A three-state model of the C1–C2 spin correlation in cyclooctatetraene, bounded by hand

Cyclooctatetraene, C₈H₈, is the planar ring CH–CH–CH–CH–CH–CH–CH–CH, numbered 1 to 8 in that order. The ring atoms lie on a circle in the yz plane, with z pointing from its centre to the middle of C1–C2 and numbers increasing from +z towards +y, and outside bonds are radial. Its bonds, and their symmetric copies, are C1–C2 = 1.35, C2–C3 = 1.47 and C–H = 1.09 Å. Take the Coulomb Hamiltonian Ĥ of 8 π electrons (48 more are frozen) in 8 orbitals: π₁² π₂² π₃² π₄² of Hartree–Fock (RHF) in cc-pVDZ, and the 4 virtual π combinations closest to the STO-3G space. A is the C1–C2 spin correlation, the scalar product of the π spins on the two atoms, averaged over its D₂h images. Atomic orbitals are the valence STO-3G functions, projected on the active orbitals and Löwdin-orthogonalized.

Keep only the RHF determinant Φ and the normalized parts π₂ π₄ → π₅ π₇ of ĤΦ and π₂ → π₆ of AΦ. In that order, rounding defines a finite model. With rows separated by semicolons, the energy above Φ's, in 0.01 Eh, is
H = [0, 8, 0; 8, 78, 4; 0, 4, 53],
and A = −0.32179 + 0.001B, with
B = [0, 2, 64; 2, 138, 5; 64, 5, 142].
Enclose ⟨B⟩ in the lowest eigenvector ψ of H, whose eigenvalue is E₀. Bounds are rounded outwards.

The bounds on s² and 2sΔ, and the second proof's energy U, are rounded up before they are used. Widths and the percentage come from the printed numbers.

Without its first row and column, H has Gershgorin discs that start at 78 − 4 = 74 and 53 − 4 = 49. By interlacing, its second eigenvalue is at least β = 49. The discs of B give −66 ≤ B ≤ 211. A trial vector with mean energy U and variance σ² is within an angle of ψ whose sine s obeys s² ≤ σ²/(σ² + (β − U)²). If B has mean b and variance Δ² in it, splitting ψ along and across it gives b − 2sΔ − s²(b + 66) ≤ ⟨B⟩ ≤ b + 2sΔ + s²(211 − b).

Φ itself has U = b = 0, σ² = 8² = 64 and Δ² = 2² + 64² = 4100. So s² ≤ 64/(64 + 49²) ≈ 0.0260, 2sΔ ≤ 20.7, and ⟨B⟩ lies in [−23, 27].

First-order perturbation theory gives (1, −8/78, 0/53), and 20 times that rounds to v = (20, −2, 0). Then v·v = 404, Hv = (−16, 4, −8) and Bv = (−4, −236, 1270), so U = −328/404 ≈ −0.811881, σ² = 336/404 − U² ≈ 0.17253, b = 392/404 ≈ 0.970 and Δ² = 1668612/404 − b² ≈ 4129. So s² ≤ 0.17253/(0.17253 + 49.812²) ≈ 6.96×10⁻⁵, 2sΔ ≤ 1.08, and ⟨B⟩ lies in [−0.2, 2.1].

Correcting each entry but the first by its residual over H_ii − U gives (20, −2 − 2.4/78.8, 8/53.8), and 5 times that rounds to v = (100, −10, 1). Then v·v = 10101, Hv = (−80, 24, 13) and Bv = (44, −1175, 6492), so U = −8227/10101 ≈ −0.8144738, σ² = 7145/10101 − U² ≈ 0.043988, b = 22642/10101 ≈ 2.242 and Δ² = 43528625/10101 − b² ≈ 4304. So s² ≤ 0.043988/(0.043988 + 49.814²) ≈ 1.78×10⁻⁵, 2sΔ ≤ 0.554, and ⟨B⟩ lies in [1.6, 2.8].

Correcting each entry but the first by its residual over H_ii − U gives (100, −10 − 15.9/78.8, 1 − 13.8/53.8), and 5 times that rounds to v = (500, −51, 4). Then v·v = 252617, Hv = (−408, 38, 8) and Bv = (154, −6018, 32313), so U = −205906/252617 ≈ −0.815091621, σ² = 167972/252617 − U² ≈ 0.00055319, b = 513170/252617 ≈ 2.031 and Δ² = 1080370009/252617 − b² ≈ 4273. So s² ≤ 0.00055319/(0.00055319 + 49.815²) ≈ 2.23×10⁻⁷, 2sΔ ≤ 0.0618, and ⟨B⟩ lies in [1.96, 2.10].

A second proof needs no gap. If H + λB − L is positive, its mean in ψ gives λ⟨B⟩ ≥ L − E₀ ≥ L − U, with U = −0.81509 from the last v. Each L is just under the lowest eigenvalue of H + λB, found numerically, at the best of 12 round λ of each sign. For λ = 0.001 and L = −0.81322 that matrix is [0.81322, 8.002, 0.064; 8.002, 78.95122, 4.005; 0.064, 4.005, 53.95522]. Eliminating from the last row up, exactly but shown rounded, leaves [0.813144, 7.997249; 7.997249, 78.653936], and finally 0.813144 − 7.997249²/78.653936 ≈ 1×10⁻⁵. All pivots are positive, so ⟨B⟩ ≥ (−0.81322 + 0.81509)/0.001 = 1.87.

For λ = −0.001 and L = −0.81716 that matrix is [0.81716, 7.998, −0.064; 7.998, 78.67916, 3.995; −0.064, 3.995, 53.67516]. Eliminating from the last row up, exactly but shown rounded, leaves [0.817084, 8.002763; 8.002763, 78.381815], and finally 0.817084 − 8.002763²/78.381815 ≈ 4×10⁻⁶. All pivots are positive, so ⟨B⟩ ≤ (−0.81716 + 0.81509)/(−0.001) = 2.07.

The first proof's best interval is 1.4 times narrower than the second's. Together they put ⟨B⟩ in [1.96, 2.07], and this model's ⟨A⟩ in [−0.31983, −0.31972]. Diagonalization (uncertified) gives E₀ = −0.81510, a second eigenvalue of 52.4 against β = 49, and ⟨B⟩ = 1.974, of whose size the width is 5.6%. With all ¹Ag states of these orbitals, ⟨A⟩ would be −0.4456; the bounds cover neither the truncation nor the rounding.